Weighted Anderson clusters for the spin-(½, 1, 3/2) Heisenberg trimerized chain

Each cell n ∈ ℤ has spins aₙ, bₙ and cₙ of lengths ½, 1 and 3/2 (ħ = 1), and

H = Σₙ [aₙ·bₙ + bₙ·cₙ + 0.5 cₙ·aₙ₊₁].

Bound the ground-state energy per cell, e, by sharing each coupling among its copies in a finite cluster, equally and then optimally.

Gaps and percentage ranges come from the printed, rounded bounds, and the ranges are rounded outwards (lower ends down, upper ends up).

If the translates of K add up to H, then e is at least K's lowest level. All bounds are verified and rounded outwards. On the consecutive sites c₁, a₂, b₂, c₂ (written c₁…c₂), equal shares give

K = a₂·b₂ + b₂·c₂ + (1/2) c₁·a₂.

For total spin ½, with c₁ + a₂ and c₁ + a₂ + b₂ of lengths (1, 1), (2, 1), (1, 2) or (2, 2), the matrix is [[−13/8, √5/4, √5/4, 0], [√5/4, 7/8, 0, 3/4], [√5/4, 0, −25/8, 3/4], [0, 3/4, 3/4, −5/8]]. The sectors of K begin at −3.517 for total spin ½ (4 multiplets), −3.359 for 3/2 (6), −2.784 for 5/2 (5), −0.727 for 7/2 (3) and 2.375 for 9/2 (1). So e ≥ −3.517.

On c₁…a₃, equal shares give

K = a₂·b₂ + b₂·c₂ + (1/4) (c₁·a₂ + c₂·a₃).

The lowest sectors of K begin at −3.121 for total spin 0 (4 multiplets), −3.497 for 1 (10), −3.242 for 2 (11) and −2.745 for 3 (8). So e ≥ −3.497.

The lowest multiplet has ⟨c₁·a₂⟩ = −0.93 and ⟨c₂·a₃⟩ = −1.20. To first order, moving part of a positive coupling to a copy with a higher mean raises the level. Optimizing and rounding gives

K = a₂·b₂ + b₂·c₂ + 0.4 c₁·a₂ + 0.1 c₂·a₃.

The lowest sectors of K begin at −3.353 for total spin 0, −3.475 for 1, −3.251 for 2 and −2.759 for 3. So e ≥ −3.475.

Matrix-product states of bond dimension χ give e ≤ −3.212 (χ = 2), −3.400 (χ = 4), −3.418 (χ = 8) and −3.419 (χ = 16 to 48). For 8 of the 16 clusters tried, picked by their results, the table has the lower bound with equal shares, that level's total spin, and the bound with optimized shares. A gap is the distance to −3.419 as a fraction of |e| ≈ 3.419.

cluster | spins | states | equal shares | total spin | gap | optimized | gap | time
c₁…c₂ | 4 | 96 | −3.517 | ½ | 2.9% | −3.517 | 2.9% | 0.01 s
c₁…a₃ | 5 | 192 | −3.497 | 1 | 2.3% | −3.475 | 1.6% | 0.02 s
c₁…b₃ | 6 | 576 | −3.570 | 0 | 4.4% | −3.475 | 1.6% | 0.07 s
a₁…a₃ | 7 | 1152 | −3.509 | ½ | 2.6% | −3.451 | 0.94% | 0.08 s
b₁…b₃ | 7 | 1728 | −3.569 | 1 | 4.4% | −3.452 | 0.97% | 0.1 s
c₁…c₃ | 7 | 2304 | −3.442 | 3/2 | 0.67% | −3.438 | 0.56% | 0.07 s
c₁…a₄ | 8 | 4608 | −3.470 | 1 | 1.5% | −3.436 | 0.50% | 0.2 s
c₁…b₄ | 9 | 13824 | −3.490 | 2 | 2.1% | −3.433 | 0.41% | 0.5 s

So −3.433 ≤ e ≤ −3.419. The lower bound comes from the row c₁…b₄, whose shares are listed below. The cluster b₁…b₃, which cuts a₁·b₁ on the left and b₃·c₃ on the right, leaves an optimized gap of 0.033, which is 1.7 times the 0.019 of c₁…c₃, which cuts b₁·c₁ on the left and c₃·a₄ on the right. On c₁…c₃ optimizing gains 0.004. With the rest kept equal, reweighting aₙ·bₙ and bₙ·cₙ alone recovers 43% of the unrounded gain; cₙ·aₙ₊₁ alone, 26% (separate gains need not add up).

On c₁…b₄, the rounded shares below, listed from left to right, prove e ≥ −3.433. At the optimum, some state of the lowest level gives all copies of a term one mean. The means are uncertified.

term | copies' means at equal shares | new shares | common mean at the optimum | trial state
aₙ·bₙ | −0.49, −0.49, −0.89 | 0.41, 0.54, 0.05 | −0.589 | −0.572
bₙ·cₙ | −2.40, −2.40 | 0.52, 0.48 | −2.341 | −2.343
cₙ·aₙ₊₁ | −1.11, −1.02, −0.66 | 0.12, 0.3, 0.08 | −1.004 | −1.009

The classical energy is −2.375, so fluctuations deepen it by 43.9 to 44.6%. Linear spin-wave theory gives −3.3343, above [−3.433, −3.419].

With coupling J on cₙ·aₙ₊₁, the cluster c₁…a₃ has these rounded best shares. The upper bounds use χ ≤ 16.

J | equal-share bound | shares of cₙ·aₙ₊₁ | e ≥ | e ≤
0.25 | −3.239 | 0.2, 0.05 | −3.226 | −3.184
0.75 | −3.769 | 0.6, 0.15 | −3.741 | −3.682
1 | −4.050 | 0.75, 0.25 | −4.019 | −3.961
1.5 | −4.629 | 1.25, 0.25 | −4.595 | −4.542